Bazley's bounds for two electrons on a 3-sphere

Two electrons on the surface of a 3-sphere in ℝ⁴ have H = −½(∇₁² + ∇₂²) + V, with V = 8/r along the chord r, for unit radius. For a radius of 8 bohr the energy is E/64 hartree. E is the second level of symmetry ¹D°, whose states are functions of r times (x₁y₂ − x₂y₁)(z₁ − z₂) + (x₁z₂ − x₂z₁)(y₁ − y₂).

Bounds are rounded outwards (lower ones down, upper ones up). Gaps and other percentages come from the printed numbers.

Write the state as f(r) times the free state with orbital momenta 1 and 2. On f, H = 11/2 + K + V, and means ⟨…⟩ have the weight r⁶(4 − r²)^(3/2) on [0, 2]. Here Krᵏ = ¼k(k + 10) rᵏ − k(k + 5) rᵏ⁻², so Kr² = −14 + 6r² and Kr⁴ = −36r² + 14r⁴. ⟨Krᵏ⟩ = 0 and ⟨r⟩ = μ = (16384/3465)/π ≈ 1.505105 give ⟨r⁻¹⟩ = (11/24)μ, ⟨r²⟩ = 7/3, ⟨r³⟩ = (32/13)μ, ⟨r⁴⟩ = 6, ⟨r⁵⟩ = (256/39)μ, ⟨r⁶⟩ = 33/2, ⟨r⁷⟩ = (4096/221)μ, ⟨r⁸⟩ = 143/3 and ⟨r⁹⟩ = (229376/4199)μ.

K has eigenfunctions f₀ = 1, f₁ = 1 − (3/7)r² and f₂ = 1 − r² + (2/9)r⁴, at 0, 6 and 14, and ⟨f₁²⟩ = ⟨1 − (6/7)r² + (9/49)r⁴⟩ = 1 − 2 + 54/49 = 5/49 and ⟨f₂²⟩ = ⟨1 − 2r² + (13/9)r⁴ − (4/9)r⁶ + (4/81)r⁸⟩ = 1 − 14/3 + 26/3 − 22/3 + 572/243 = 5/243. If P projects on the first n, Schwarz's inequality gives Bazley's V ≥ P(PV⁻¹P)⁻¹P. K plus this smaller operator is an n × n matrix with all other levels untouched, so its levels are lower bounds. V⁻¹ = r/8 needs
⟨f₀|r|f₀⟩ = ⟨r⟩ = μ
⟨f₀|r|f₁⟩ = ⟨r − (3/7)r³⟩ = μ − (96/91)μ = −(5/91)μ
⟨f₁|r|f₁⟩ = ⟨r − (6/7)r³ + (9/49)r⁵⟩ = μ − (192/91)μ + (768/637)μ = (61/637)μ
⟨f₀|r|f₂⟩ = ⟨r − r³ + (2/9)r⁵⟩ = μ − (32/13)μ + (512/351)μ = −(1/351)μ
⟨f₁|r|f₂⟩ = ⟨r − (10/7)r³ + (41/63)r⁵ − (2/21)r⁷⟩ = μ − (320/91)μ + (10496/2457)μ − (8192/4641)μ = −(407/41769)μ
⟨f₂|r|f₂⟩ = ⟨r − 2r³ + (13/9)r⁵ − (4/9)r⁷ + (4/81)r⁹⟩ = μ − (64/13)μ + (256/27)μ − (16384/1989)μ + (917504/340119)μ = (6359/340119)μ.
Normalized, V⁻¹ ≈ [[0.1881, −0.03236, −0.003737], [−0.03236, 0.1766, −0.04001], [−0.003737, −0.04001, 0.1710]], which is inverted before rounding.
For n = 2, inverting and adding K gives [[5.488, 1.006], [1.006, 11.848]], with second eigenvalue 8.668 + √(3.18² + 1.006²) ≈ 12.003 < 14, so E − 11/2 ≥ 12.003.
For n = 3, inverting and adding K gives [[5.511, 1.096, 0.377], [1.096, 12.199, 1.475], [0.377, 1.475, 20.203]], with second eigenvalue 12.091 < 24, so E − 11/2 ≥ 12.090.

From above, ⟨1/r − (3/7)r⟩ = (11/24)μ − (3/7)μ = (5/168)μ and ⟨1/r − (6/7)r + (9/49)r³⟩ = (11/24)μ − (6/7)μ + (288/637)μ = (815/15288)μ give the Ritz matrix [[5.519, 1.122], [1.122, 12.291]], with second eigenvalue 8.905 + √(3.386² + 1.122²) ≈ 12.472. Here are the bounds on E − 11/2, with gaps relative to V's shift of this level, about 6.10.
n | lower | upper | gap
2 | 12.003 | 12.472 | 7.7%
3 | 12.090 | 12.114 | 0.39%
4 | 12.1003 | 12.1056 | 0.087%
8 | 12.10393 | 12.10411 | 0.0030%
16 | 12.1040761 | 12.1040805 | 7.2×10⁻⁵%
32 | 12.104080054 | 12.104080144 | 1.5×10⁻⁶%
The last step divides the gap by (7.2×10⁻⁵)/(1.5×10⁻⁶) ≈ 48 ≈ 2^5.6, and 95% of the rest is the lower bound's, measured from the middle of the final enclosure. Even functions miss the cusp f′(0)/f(0) = 4/3. Inner projections and Rayleigh–Ritz on 6 powers of r, odd ones included (20 ms), give 12.10408013961 ≤ E − 11/2 ≤ 12.10408014014. Altogether 17.60408013961 ≤ E ≤ 17.60408014014.